Lowest level of a quantum-well structure with 200 meV barriers

In this cross-section the outer rectangles reach to infinity. The inner columns are 3, 4 and 6 nm wide, and the inner rows, from the top, 8, 4 and 5 nm high.

  1    2    3    4    5
 [6]  [7]  [8]  [9]  10
 11  [12] [13] [14] [15]
 16  [17]  18  [19]  20
 21   22   23   24   25

Brackets mark the well material, with V = 0 and effective mass m = 0.1. Elsewhere V = 200 meV and m = 0.1. Bound the lowest level E of −∇·c∇ + V in the plane, where c = (38.1/m) meV·nm², and its binding energy below the continuum of the quantum wells. Where is the coarse lower bound's slack?

Bounds, including those on the binding energy, are rounded outwards (lower ones down, upper ones up). Gaps and binding energies come from the printed bounds.

In meV and nm, c = 381.0 throughout. Motion along any one column or row costs at least that line's one-dimensional lowest level ε.

line | well widths | ε ≥
column 1, 6, 11, 16, 21 | 8 nm | 32
column 2, 7, 12, 17, 22 | 17 nm | 9.6
column 3, 8, 13, 18, 23 | 12 nm | 17.1
column 4, 9, 14, 19, 24 | 17 nm | 9.6
column 5, 10, 15, 20, 25 | 4 nm | 77.2
row 1, 2, 3, 4, 5 | no well | 200
row 6, 7, 8, 9, 10 | unbounded | 0
row 11, 12, 13, 14, 15 | unbounded | 0
row 16, 17, 18, 19, 20 | 3 nm and 6 nm | 47.4
row 21, 22, 23, 24, 25 | no well | 200

The outermost lines put the continuum's edge between 32.0016 and 32.0017. With ε as the potential along the other axis, and c throughout, the adiabatic bound is E ≥ 21.6 by columns and 14.1 by rows. Hard walls around a 13×12 nm rectangle give E ≤ 381.0×313π²/24336 ≤ 48.4, too high to show binding.

Hersch's method gives each shared border its own number p, and adds p∫ψ² over that border to the energy on one side and −p∫ψ² on the other, which changes nothing in total. Each rectangle then separates into intervals with these Robin coefficients at their ends (c∂ψ/∂n + pψ = 0), and E is at least the lowest rectangle's level. The table gives each interval's two coefficients and its ground state, with rounded constants and coordinates measured within the rectangle, and adds up the exact levels, each rounded down.

rectangle | x ends: ground state | y ends: ground state | level ≥
1 | (open, −31): exp(0.0814x) | (−256, open): exp(−0.672y) | 200 − 2.6 − 172.1 = 25.3
2 | (31, −11): cos(0.120x − 0.60) | (−262, open): exp(−0.688y) | 200 + 5.4 − 180.2 = 25.2
3 | (11, 23): cos(0.146x − 0.19) | (−264, open): exp(−0.693y) | 200 + 8.1 − 183.0 = 25.1
4 | (−23, 232): sin(0.159(6−x) + 0.25) | (−265, open): exp(−0.696y) | 200 + 9.5 − 184.4 = 25.1
5 | (−232, open): exp(−0.609x) | (−114, open): exp(−0.299y) | 200 − 141.3 − 34.2 = 24.5
6 | (open, −46): exp(0.121x) | (196, 256): sin(0.281(8−y) + 0.40) | −5.6 + 30.0 = 24.4
7 | (46, −22): cos(0.115x − 0.81) | (54, 262): sin(0.226(8−y) + 0.32) | 5.0 + 19.5 = 24.5
8 | (22, 15): cos(0.153x − 0.36) | (27, 264): sin(0.203(8−y) + 0.28) | 8.9 + 15.6 = 24.5
9 | (−15, 232): sin(0.178(6−x) + 0.28) | (9, 265): sin(0.181(8−y) + 0.25) | 12.0 + 12.4 = 24.4
10 | (−232, open): exp(−0.609x) | (−114, 114): exp(−0.299y) | 200 − 141.3 − 34.2 = 24.5
11 | (open, −165): exp(0.433x) | (76, −196): cosh(0.522y + 0.40) | 200 − 71.5 − 103.7 = 24.8
12 | (165, −31): sin(0.245x + 0.51) | (145, −54): sin(0.0661y + 0.17) | 22.8 + 1.6 = 24.4
13 | (31, −2): cos(0.130x − 0.56) | (206, −27): sin(0.218y + 0.38) | 6.4 + 18.1 = 24.5
14 | (2, 109): sin(0.175(6−x) + 0.55) | (82, −9): cos(0.184y − 0.86) | 11.6 + 12.8 = 24.4
15 | (−109, open): exp(−0.286x) | (173, 114): cos(0.383y − 0.87) | −31.2 + 55.9 = 24.7
16 | (open, −251): exp(0.659x) | (231, −76): sinh(0.155y + 0.26) | 200 − 165.4 − 9.2 = 25.4
17 | (251, 71): cos(0.453x − 0.97) | (297, −145): sinh(0.374y + 0.52) | 78.1 − 53.4 = 24.7
18 | (−71, −126): cosh(0.407x − 0.49) | (175, −206): cosh(0.541y + 1.3) | 200 − 63.2 − 111.6 = 25.2
19 | (126, 192): sin(0.307(6−x) + 0.55) | (286, −82): sinh(0.172y + 0.23) | 36.0 − 11.3 = 24.7
20 | (−192, open): exp(−0.504x) | (165, −173): cosh(0.454y + 1.9) | 200 − 96.8 − 78.7 = 24.5
21 | (open, −116): exp(0.304x) | (open, −231): exp(0.606y) | 200 − 35.4 − 140.1 = 24.5
22 | (116, 81): cos(0.388x − 0.66) | (open, −297): exp(0.780y) | 200 + 57.5 − 231.6 = 25.9
23 | (−81, −173): cosh(0.498x − 0.46) | (open, −175): exp(0.459y) | 200 − 94.6 − 80.4 = 25.0
24 | (173, 199): sin(0.327(6−x) + 0.56) | (open, −286): exp(0.751y) | 200 + 40.6 − 214.7 = 25.9
25 | (−199, open): exp(−0.522x) | (open, −165): exp(0.433y) | 200 − 104.0 − 71.5 = 24.5

Hence E ≥ 24.4, set by rectangles 6, 9, 12 and 14. Subdividing tightens this. Each row below uses the optimal p on its grid for the lower bound, and Rayleigh–Ritz with piecewise biquadratic functions for the upper one. Those end in exponential tails.

parts per inner side | per open side | numbers p | lower | upper | gap/binding | time
1 | 1 | 40 | 24.58 | 26.00 | 21% | 10 ms
2 | 2 | 180 | 24.96 | 25.28 | 4.7% | 30 ms
4 | 4 | 760 | 25.120 | 25.194 | 1.1% | 0.1 s
8 | 8 | 3120 | 25.169 | 25.189 | 0.29% | 0.5 s
16 | 17 | 13284 | 25.1827 | 25.1875 | 0.070% | 2.9 s

It binds by 6.8141 to 6.8190 meV (the table divides by the first), where the adiabatic bound allows 10.5 and the certificate 7.7.

With undivided rectangles, the best p makes all 25 levels equal, and their Lagrange multipliers act as probabilities. On the best trial state the 25 inequalities have a total slack of 25.1875 − 24.58 ≈ 0.61. The shares, uncertified, are:

rectangle | multiplier | trial probability | slack
8 | 23.7% | 24.5% | 3.3%
9 | 19.0% | 20.0% | 6.8%
7 | 13.0% | 13.3% | 10.6%
6 | 13.4% | 12.2% | 16.5%
14 | 11.2% | 11.0% | 13.0%
13 | 9.1% | 9.1% | 4.0%
12 | 3.6% | 3.4% | 3.7%
19 | 2.8% | 2.5% | 5.4%
15 | 1.2% | 0.9% | 2.9%
11 | 0.6% | 0.7% | 17.9%
18 | 0.6% | 0.6% | 4.3%
10 | 0.4% | 0.4% | 7.9%
17 | 0.3% | 0.3% | 1.0%
20 | 0.2% | 0.2% | 1.5%
16 | <0.1% | <0.1% | 0.6%
the other ten together | 0.9% | 0.9% | 0.6%